An expectation value from energy bounds for an inverse-square-plus-cubic potential in three dimensions

(a) A particle in three dimensions has H = −∇² + V with V = r³/2 + 2/r² (ħ²/2m = 1). E₀ is its lowest energy. Enclose ⟨1/r²⟩₀, the average in the eigenstate of energy E₀.
(b) A particle in three dimensions has H = −∇² + V with V = r³/2 + 4/r² (ħ²/2m = 1). E₀ is its lowest energy with angular momentum ℓ = 1. The rest is as in (a).
(c) A particle in three dimensions has H = −∇² + V with V = r³/2 + 6/r² (ħ²/2m = 1). E₀ is its lowest energy with angular momentum ℓ = 2. The rest is as in (a).

Bounds are rounded outwards (lower ones down, upper ones up). Gaps and percentages come from the rounded numbers as printed.

(a) The ground state has no node, so work among radial states. Here ∇²ψ = ψ″ + 2ψ′/r, with weight r².

If H + λO ≥ e, then E₀ + λ⟨O⟩₀ ≥ e. With an upper bound on E₀, each sign of λ bounds ⟨O⟩₀ from one side. Here O = 1/r². The state ψ = r e^(−a²r²/2) has ⟨rⁿ⁺²⟩/⟨rⁿ⟩ = (n + 5)/(2a²) and ⟨r⟩ = 8/(3√π·a), and kinetic energy 7a²/6. So ⟨H⟩ = 7a²/6 + 4/(√π·a³) + 4a²/3, which has a minimum near a = 1.06, and a = 13/12 gives E₀ ≤ 1183/864 + 6912/(2197√π) + 169/108 < 4.710. That decimal is used below.

For real W(r), integrating ‖ψ′ + Wψ‖² by parts gives H = A†A + U, with A = d/dr + W and U = V + div W − W², where div W = W′ + 2W/r (it is enough to treat ψ that vanish near r = 0). As A†A ≥ 0, H ≥ inf U, and a number lies under U if the difference can be written with no negative term.

With λ = 1, V becomes r³/2 + 3/r². For W = 3r/2 − 9/10 − 5/(6r),
  div W = 9/2 − 9/(5r) − 5/(6r²) and W² = 9r²/4 − 27r/10 − 169/100 + 3/(2r) + 25/(36r²)
  U = r³/2 − 9r²/4 + 27r/10 + 619/100 − 33/(10r) + 53/(36r²)
  r²(U − 529/100) = r⁵/2 − 9r⁴/4 + 27r³/10 + 9r²/10 − 33r/10 + 53/36 = (r − 11/6)²[(1/2)r(r − 1)² + (7/12)(r − 121/140)² + 251/302400] + 121r/12960 + 377/77760 ≥ 0
so H + O ≥ 529/100 = 5.29. Hence ⟨O⟩₀ ≥ (529/100 − 4.71) = 29/50 = 0.58.

With λ = −1, V becomes r³/2 + 1/r². For W = 41r/30 − 19/30 − 1/(3r),
  div W = 41/10 − 19/(15r) − 1/(3r²) and W² = 1681r²/900 − 779r/450 − 51/100 + 19/(45r) + 1/(9r²)
  U = r³/2 − 1681r²/900 + 779r/450 + 461/100 − 76/(45r) + 5/(9r²)
  r²(U − 6131/1620) = r⁵/2 − 1681r⁴/900 + 779r³/450 + 3343r²/4050 − 76r/45 + 5/9 = (r − 2/3)²[(r − 5/3)²(r/2 + 1001/2250) + 31r²/1500 + r/675] + 23/3645 ≥ 0
so H − O ≥ 6131/1620 > 3.784. Hence ⟨O⟩₀ ≤ (6131/1620 − 4.71)/(−1) = 1874/2025 < 0.926.

So 0.580 ≤ ⟨1/r²⟩₀ ≤ 0.926, a gap of 35% of the observable's standard deviation (0.988). Numerically (uncertified) ⟨1/r²⟩₀ ≈ 0.7224. On the same scale the lower bound misses it by 14%, and the upper by 21%.

(b) Writing ψ = rYf(r), with Y a spherical harmonic, makes f a radial function in 5 dimensions, with ∇²f = f″ + 4f′/r and weight r⁴.

The state f = r e^(−a²r²/2) has ⟨rⁿ⁺²⟩/⟨rⁿ⟩ = (n + 7)/(2a²) and ⟨r⟩ = 16/(5√π·a), and kinetic energy 19a²/10. So ⟨H⟩ = 19a²/10 + 32/(5√π·a³) + 8a²/5, which has a minimum near a = 1.09, and a = 11/10 gives E₀ ≤ 2299/1000 + 6400/(1331√π) + 242/125 < 6.948. That decimal is used below.

For real W(r), integrating ‖f′ + Wf‖² by parts gives H = A†A + U, with A = d/dr + W and U = V + div W − W², where div W = W′ + 4W/r (it is enough to treat f that vanish near r = 0).

With λ = 3, V becomes r³/2 + 7/r². For W = 47r/25 − 52/25,
  div W = 47/5 − 208/(25r) and W² = 2209r²/625 − 4888r/625 + 2704/625
  U = r³/2 − 2209r²/625 + 4888r/625 + 3171/625 − 208/(25r) + 7/r²
  r²(U − 202/25) = r⁵/2 − 2209r⁴/625 + 4888r³/625 − 1879r²/625 − 208r/25 + 7 = (r − 7/5)²[(1/2)r(r − 8/3)² + (289/567)(r − 45/17)² + 7997r²/354375] + 321r³/43750 + 612r²/109375 ≥ 0
so H + 3O ≥ 202/25 = 8.08. Hence ⟨O⟩₀ ≥ (202/25 − 6.948)/3 = 283/750 > 0.377.

With λ = −3/2, V becomes r³/2 + 5/(2r²). For W = 8r/5 − 29/25,
  div W = 8 − 116/(25r) and W² = 64r²/25 − 464r/125 + 841/625
  U = r³/2 − 64r²/25 + 464r/125 + 4159/625 − 116/(25r) + 5/(2r²)
  r²(U − 92/15) = r⁵/2 − 64r⁴/25 + 464r³/125 + 977r²/1875 − 116r/25 + 5/2 = (r − 11/10)²[(r − 2)²(r/2 + 273/640) + (363/3200)(r − 58/33)²] + 703r/60000 + 343/30000 ≥ 0
so H − (3/2)O ≥ 92/15 > 6.133. Hence ⟨O⟩₀ ≤ (92/15 − 6.948)/(−3/2) = 611/1125 < 0.544.

So 0.377 ≤ ⟨1/r²⟩₀ ≤ 0.544, a gap of 46% of the observable's standard deviation (0.362). Numerically (uncertified) ⟨1/r²⟩₀ ≈ 0.4618. On the same scale the lower bound misses it by 23%, and the upper by 23%.

(c) Writing ψ = r²Yf(r), with Y a spherical harmonic, makes f a radial function in 7 dimensions, with ∇²f = f″ + 6f′/r and weight r⁶.

The state f = r e^(−a²r²/2) has ⟨rⁿ⁺²⟩/⟨rⁿ⟩ = (n + 9)/(2a²) and ⟨r⟩ = 128/(35√π·a), and kinetic energy 39a²/14. So ⟨H⟩ = 39a²/14 + 64/(7√π·a³) + 12a²/7, which has a minimum near a = 1.11, and a = 9/8 gives E₀ ≤ 3159/896 + 32768/(5103√π) + 243/112 < 9.319. That decimal is used below.

For real W(r), integrating ‖f′ + Wf‖² by parts gives H = A†A + U, with A = d/dr + W and U = V + div W − W², where div W = W′ + 6W/r (it is enough to treat f that vanish near r = 0).

With λ = 4, V becomes r³/2 + 10/r². For W = 7r/4 − 151/100 − 27/(50r),
  div W = 49/4 − 453/(50r) − 27/(10r²) and W² = 49r²/16 − 1057r/200 + 3901/10000 + 4077/(2500r) + 729/(2500r²)
  U = r³/2 − 49r²/16 + 1057r/200 + 118599/10000 − 26727/(2500r) + 17521/(2500r²)
  r²(U − 169/16) = r⁵/2 − 49r⁴/16 + 1057r³/200 + 6487r²/5000 − 26727r/2500 + 17521/2500 = (r − 7/5)²[(r − 9/4)²(r/2 + 27/80) + (1/4)(r − 109/40)² + 3/280] + 13r²/70000 + 9r/1250 ≥ 0
so H + 4O ≥ 169/16 > 10.562. Hence ⟨O⟩₀ ≥ (169/16 − 9.319)/4 = 2487/8000 > 0.310.

With λ = −4, V becomes r³/2 + 2/r². For W = r,
  div W = 7 and W² = r²
  U = r³/2 − r² + 7 + 2/r²
  r²(U − 29/4) = r⁵/2 − r⁴ − r²/4 + 2 = (r − 5/3)²(r³/2 + 2r²/3 + 5r/6 + 143/228) + (25/513)(r − 23/10)² ≥ 0
so H − 4O ≥ 29/4 = 7.25. Hence ⟨O⟩₀ ≤ (29/4 − 9.319)/(−4) = 2069/4000 < 0.518.

So 0.310 ≤ ⟨1/r²⟩₀ ≤ 0.518, a gap of 99.0% of the observable's standard deviation (0.210). Numerically (uncertified) ⟨1/r²⟩₀ ≈ 0.3462. On the same scale the lower bound misses it by 17%, and the upper by 82%.